Necessary and sufficient conditions for the well e^(−r) + 30e^(−5r) to bind

In the continuum in three dimensions, H = −∇² − g v(r) (ħ = 1, mass ½), with v(r) = e^(−r) + 30e^(−5r). For angular momenta ℓ = 0, 1, 2, 4, 5, 7 and 12, bound the coupling at which the first bound state appears.

Bounds and their coefficients are rounded outwards (lower bounds down, sufficient couplings up). The table of lower bounds and the errors come from the printed numbers.

With t = ln r and λ = ℓ + ½, a sector binds exactly when some w(t), which stands for √r times the radial function, has ∫(w′² + λ²w²) dt < g∫q w² dt, where q = r²v. Hölder's inequality and the sharp Sobolev inequality on the line then require g^p I(p) ≥ C(2λ)^(2p−1), with I(p) = ∫q^p dt and C = p^p Γ(p)²/((p − 1)^(p−1) Γ(2p)) (Glaser–Martin–Grosse–Thirring). p = 1 is Bargmann's condition.

I(1) = ∫ [r e^(−r) + 30r e^(−5r)] dr = 1 + 6/5 = 11/5 = 2.2, so g ≥ 10λ/11
I(5/4) = ∫ r^(3/2) (e^(−r) + 30e^(−5r))^(5/4) dr ≈ 1.85162, so g ≥ 1.5751λ^(6/5)
I(3/2) = ∫ r²(e^(−r) + 30e^(−5r))^(3/2) dr ≈ 1.58346, so g ≥ 1.8797λ^(4/3)
I(2) = ∫ [r³e^(−2r) + 60r³e^(−6r) + 900r³e^(−10r)] dr = 3/8 + 5/18 + 27/50 = 2147/1800 ≈ 1.19278, so g ≥ 2.1145λ^(3/2)
I(3) = ∫ [r⁵e^(−3r) + 90r⁵e^(−7r) + 2700r⁵e^(−11r) + 27000r⁵e^(−15r)] dr = 40/243 + 10800/117649 + 324000/1771561 + 64/225 ≈ 0.723742, so g ≥ 2.1507λ^(5/3)
I(4) = ∫ [r⁷e^(−4r) + 120r⁷e^(−8r) + 5400r⁷e^(−12r) + 108000r⁷e^(−16r) + 810000r⁷e^(−20r)] dr = 315/4096 + 4725/131072 + 875/13824 + 1063125/8388608 + 5103/32000 ≈ 0.462452, so g ≥ 2.0807λ^(7/4)
I(6) = ∫ [r¹¹e^(−6r) + 180r¹¹e^(−10r) + 13500r¹¹e^(−14r) + 540000r¹¹e^(−18r) + 12150000r¹¹e^(−22r) + 145800000r¹¹e^(−26r) + 729000000r¹¹e^(−30r)] dr ≈ 0.207130, so g ≥ 1.9396λ^(11/6)
p → ∞ is Hardy's bound. q peaks at r ≈ 0.466, where dq/dr = −r(r − 2)e^(−r) − 30r(5r − 2)e^(−5r) vanishes, and q ≤ 0.77012 gives g ≥ 1.2984λ².

The resulting lower bounds on g are:
ℓ | p = 1 | 5/4 | 3/2 | 2 | 3 | 4 | 6 | ∞
0 | 0.454 | 0.685 | 0.745 | 0.747 | 0.677 | 0.618 | 0.544 | 0.324
1 | 1.36 | 2.56 | 3.22 | 3.88 | 4.227 | 4.230 | 4.07 | 2.92
2 | 2.27 | 4.72 | 6.37 | 8.35 | 9.90 | 10.34 | 10.40 | 8.11
4 | 4.09 | 9.57 | 13.9 | 20.1 | 26.3 | 28.9 | 30.56 | 26.2
5 | 5.00 | 12.1 | 18.2 | 27.2 | 36.8 | 41.1 | 44.16 | 39.2
7 | 6.81 | 17.6 | 27.5 | 43.4 | 61.8 | 70.7 | 77.9 | 73.0
12 | 11.3 | 32.6 | 54.5 | 93.4 | 144 | 172 | 198 | 202

As v never rises, the s wave also needs √g ∫√v dr ≥ π/2 (Calogero–Cohn), and ∫√v dr ≈ 3.44741 gives g ≥ 0.207. Martin's s-wave condition is g² ∫v dr ∫r²v dr ≥ 1. Here ∫v dr = 1 + 6 = 7 and ∫r²v dr = 2 + 12/25 = 62/25 = 2.48, so g ≥ 0.240.

Any trial w gives a sufficient coupling, the left side's integral over the right's. Calogero's has a kink at r = R, and the Sobolev optimizers are smooth.
ℓ = 0: √min(r/R, R/r) with R = 0.56 gives 1/1.0481, or 0.955. sech(ln(r/0.65)/2) gives (4/3)/1.73131, or 0.7702.
ℓ = 1: min(r/R, R/r)^(3/2) with R = 0.49 gives 3/0.46389, or 6.47. sech³(ln(r/0.61)/2) gives (192/35)/1.26873, or 4.324.
ℓ = 2: min(r/R, R/r)^(5/2) with R = 0.48 gives 5/0.29381, or 17.1. sech⁵(ln(r/0.56)/2) gives (2560/231)/1.04211, or 10.635.
ℓ = 4: min(r/R, R/r)^(9/2) with R = 0.48 gives 9/0.16818, or 53.6. sech⁵(9 ln(r/0.48)/10) gives (1536/77)/0.641098, or 31.116.
ℓ = 5: min(r/R, R/r)^(11/2) with R = 0.48 gives 11/0.13832, or 79.6. sech⁸(11 ln(r/0.48)/16) gives (32768/1105)/0.655757, or 45.222.
ℓ = 7: min(r/R, R/r)^(15/2) with R = 0.46 gives 15/0.10201, or 147.1. sech⁸(15 ln(r/0.47)/16) gives (98304/2431)/0.497466, or 81.288.
ℓ = 12: min(r/R, R/r)^(25/2) with R = 0.46 gives 25/0.061456, or 407. sech⁸(25 ln(r/0.47)/16) gives (163840/2431)/0.307678, or 219.1.

A validated node count gives the true thresholds, and relative errors are measured from the middle of its interval. The table has them for the better upper bound and for the best finite p above. Its last columns share out the latter's loss, unless that is negligible, between the two inequalities, in the true state (uncertified).
ℓ | between | upper bound's error | p | its error | Hölder's share | Sobolev's
0 | 0.76432 and 0.76433 | 0.77% | 2 | 2.3% | 79% | 21%
1 | 4.2988 and 4.2989 | 0.59% | 4 | 1.6% | 77% | 23%
2 | 10.5616 and 10.5617 | 0.69% | 6 | 1.5% | 72% | 28%
4 | 31.0265 and 31.0266 | 0.29% | 6 | 1.5% | 80% | 20%
5 | 45.1599 and 45.1600 | 0.14% | 6 | 2.2% | 78% | 22%
7 | 81.2011 and 81.2012 | 0.11% | 6 | 4.1% | 72% | 28%
12 | 216.70 and 216.71 | 1.1% | 6 | 8.6% | 65% | 35%